Quantum free energy of a crystal with the diamond structure at T = 1/8

An infinite crystal has lattice vectors (0, 2, 2), (2, 0, 2) and (2, 2, 0), with A of mass 1 at (0, 0, 0), (1, 1, 1). Each pair along a unit vector n has energy ½κ(n·(u − u′))² in its displacements, with κ = 4 at distance √3, κ = 2 at distance 2√2 and κ = 1 at distance √11. With ħ and Boltzmann's constant 1, bound W, the excess of the quantum over the classical free energy per mode.

Bounds are rounded outwards (lower ones down, upper ones up), and the gaps between them come from the printed numbers.

W is the mean of g = T ln(sinh y/y), y = 4√x, over the eigenvalues x = ω² of D, the matrix of force constants. As a sum of T ln(1 + x/ν²) over Matsubara frequencies ν, g(x) has derivatives of alternating sign. Since (a − b)² ≤ 2a² + 2b² for each spring, x is at most twice the highest ω² of one atom with the rest clamped, so x ≤ 104/3.

Each site has four springs of 4, twelve springs of 2 and twelve springs of 1, so its own block of D has eigenvalues 52/3, 52/3, 52/3 and it adds to tr D² 3×(52/3)² + 4×16 + 12×4 + 12×1 = 3076/3.

For k = 0, 1, …, the moments mₖ = ⟨xᵏ⟩ begin 1, 52/3, 3076/9, 23836144/3267, then about 164976, 3.90539×10⁶. The means of (104/3 − x)xᵏ begin 52/3, 2332/9, 14872240/3267, then about 87953.3, 1.81377×10⁶. These means, and the rules and series below, use the unrounded moments.

A Gauss, Radau or Lobatto rule replaces the spectrum by a few weighted nodes with the same moments up to order K, fixing none, one or both ends of x's range as nodes. The others are the roots of a polynomial that is orthogonal under the weight which vanishes at those ends. The rule integrates a Hermite interpolant of g, whose remainder has one sign, so rules with a node at 0 give lower bounds and the others upper bounds.
K = 1: Lobatto gives (1/2) g(0) + (1/2) g(104/3), so W ≥ 1.231.
   Gauss gives g(52/3), so W ≤ 1.644.
K = 2: Radau gives (93/769) g(0) + (676/769) g(769/39), so W ≥ 1.559.
   Radau gives (676/769) g(583/39) + (93/769) g(104/3) ≈ 1.3223 + 0.2978, so W ≤ 1.621.
K = 3: Lobatto gives 0.07457 g(0) + 0.862585 g(17.5688) + 0.062849 g(104/3) ≈ 0 + 1.4290 + 0.1548, so W ≥ 1.583.
   Gauss, from the roots of 33759x² − 1120488x + 7883716, gives 0.44298 g(10.124) + 0.5570 g(23.07) ≈ 0.526 + 1.084, so W ≤ 1.610.
K = 4: Radau, from the roots of x² − 37.9133x + 326.646, gives 0.03448 g(0) + 0.5675 g(13.24) + 0.39798 g(24.676) ≈ 0 + 0.7933 + 0.8053, so W ≥ 1.5986.
   Radau, from the roots of x² − 29.31703x + 175.6215, gives 0.314588 g(8.39349) + 0.659829 g(20.9235) + 0.0255831 g(104/3) ≈ 0.3321 + 1.2122 + 0.0630, so W ≤ 1.6073.

Gaps are relative to the last row's midpoint, W ≈ 1.61, and some odd K are skipped.
K | W ≥ | W ≤ | gap/W
5 | 1.6018 | 1.6063 | 0.28%
6 | 1.6040 | 1.6060 | 0.12%
7 | 1.6044 | 1.6056 | 0.075%
8 | 1.60491 | 1.60551 | 0.037%
10 | 1.60520 | 1.60542 | 0.014%
12 | 1.605287 | 1.605374 | 0.0054%
These rules and 12 exact moments took 1 s. The Wigner–Kirkwood series begins with about 5.778 − 60.76 + 1318 − 35754 ≈ −34491, with growing terms. Over a range of T, K = 8 gives:
T | W ≥ | W ≤
1/2 | 1.001128 | 1.001133
1/4 | 1.34645 | 1.34660
1/8 | 1.60491 | 1.60551
1/16 | 1.7771 | 1.7783
1/32 | 1.8848 | 1.8864

The derivatives of √x alternate too, so the K = 12 rules put the zero-point energy per mode at 2.03691 ≤ ⟨ω⟩/2 ≤ 2.03746.